Bazley's bounds for two particles in a two-dimensional trap, with Lorentzian repulsion

Two particles in ℝ² have H = ½(p₁² + p₂² + r₁² + r₂²) + V in oscillator units, with V = 3/(0.25 + r²) at distance r. E is the lowest level with relative angular momentum 2 (as for bosons) and an unexcited centre of mass.

Bounds are rounded outwards (lower ones down, upper ones up). Gaps and other percentages come from the printed numbers.

Write the state as f(r) times the free r² exp(−r²/4). On f, H = 4 + K + V, and means ⟨…⟩ have the weight r⁵ exp(−r²/2). Here Krᵏ = k rᵏ − k(k + 4) rᵏ⁻², so Kr² = −12 + 2r² and Kr⁴ = −32r² + 4r⁴. ⟨Krᵏ⟩ = 0 gives ⟨r²⟩ = 6, ⟨r⁴⟩ = 48, ⟨r⁶⟩ = 480, ⟨r⁸⟩ = 5760 and ⟨r¹⁰⟩ = 80640.

K has eigenfunctions f₀ = 1, f₁ = 1 − (1/6)r² and f₂ = 1 − (1/3)r² + (1/48)r⁴, at 0, 2 and 4, and ⟨f₁²⟩ = ⟨1 − (1/3)r² + (1/36)r⁴⟩ = 1 − 2 + 4/3 = 1/3 and ⟨f₂²⟩ = ⟨1 − (2/3)r² + (11/72)r⁴ − (1/72)r⁶ + (1/2304)r⁸⟩ = 1 − 4 + 22/3 − 20/3 + 5/2 = 1/6. If P projects on the first n, Schwarz's inequality gives Bazley's V ≥ P(PV⁻¹P)⁻¹P. K plus this smaller operator is an n × n matrix with all other levels untouched, so its levels are lower bounds. V⁻¹ = (0.25 + r²)/3 needs
⟨f₀|0.25 + r²|f₀⟩ = ⟨1/4 + r²⟩ = 1/4 + 6 = 25/4
⟨f₀|0.25 + r²|f₁⟩ = ⟨1/4 + (23/24)r² − (1/6)r⁴⟩ = 1/4 + 23/4 − 8 = −2
⟨f₁|0.25 + r²|f₁⟩ = ⟨1/4 + (11/12)r² − (47/144)r⁴ + (1/36)r⁶⟩ = 1/4 + 11/2 − 47/3 + 40/3 = 41/12
⟨f₀|0.25 + r²|f₂⟩ = ⟨1/4 + (11/12)r² − (21/64)r⁴ + (1/48)r⁶⟩ = 1/4 + 11/2 − 63/4 + 10 = 0
⟨f₁|0.25 + r²|f₂⟩ = ⟨1/4 + (7/8)r² − (277/576)r⁴ + (29/384)r⁶ − (1/288)r⁸⟩ = 1/4 + 21/4 − 277/12 + 145/4 − 20 = −4/3
⟨f₂|0.25 + r²|f₂⟩ = ⟨1/4 + (5/6)r² − (181/288)r⁴ + (43/288)r⁶ − (127/9216)r⁸ + (1/2304)r¹⁰⟩ = 19/8.
Normalized, V⁻¹ ≈ [[2.083, −1.155, 0], [−1.155, 3.417, −1.886], [0, −1.886, 4.750]], which is inverted before rounding.
n = 1 gives the level 3/(25/4) ≈ 0.480 < 2, so E − 4 ≥ 0.480.
For n = 2, inverting and adding K gives [[0.5906, 0.1996], [0.1996, 2.3601]], with lowest eigenvalue 1.47535 − √(0.88475² + 0.1996²) ≈ 0.568 < 4, so E − 4 ≥ 0.568.
For n = 3, inverting and adding K gives [[0.631, 0.273, 0.108], [0.273, 2.493, 0.196], [0.108, 0.196, 4.288]], with lowest eigenvalue 0.590 < 6, so E − 4 ≥ 0.590.

Rayleigh–Ritz in the same functions gives upper bounds. Here are the bounds on E − 4, with gaps relative to V's shift of this level, about 0.606.
n | lower | upper | gap
1 | 0.480 | 0.678 | 33%
2 | 0.568 | 0.616 | 7.9%
4 | 0.5982 | 0.6073 | 1.5%
8 | 0.6049 | 0.6063 | 0.23%
16 | 0.60604 | 0.60617 | 0.021%
32 | 0.6061551 | 0.6061619 | 0.0011%
The last step divides the gap by 0.021/0.0011 ≈ 19, and 96% of the rest is the lower bound's, measured from the middle of the final enclosure. Inner projections and Rayleigh–Ritz on 16 powers of r, odd ones included (0.11 s), give 0.606161629 ≤ E − 4 ≤ 0.606161651. Altogether 4.606161629 ≤ E ≤ 4.606161651.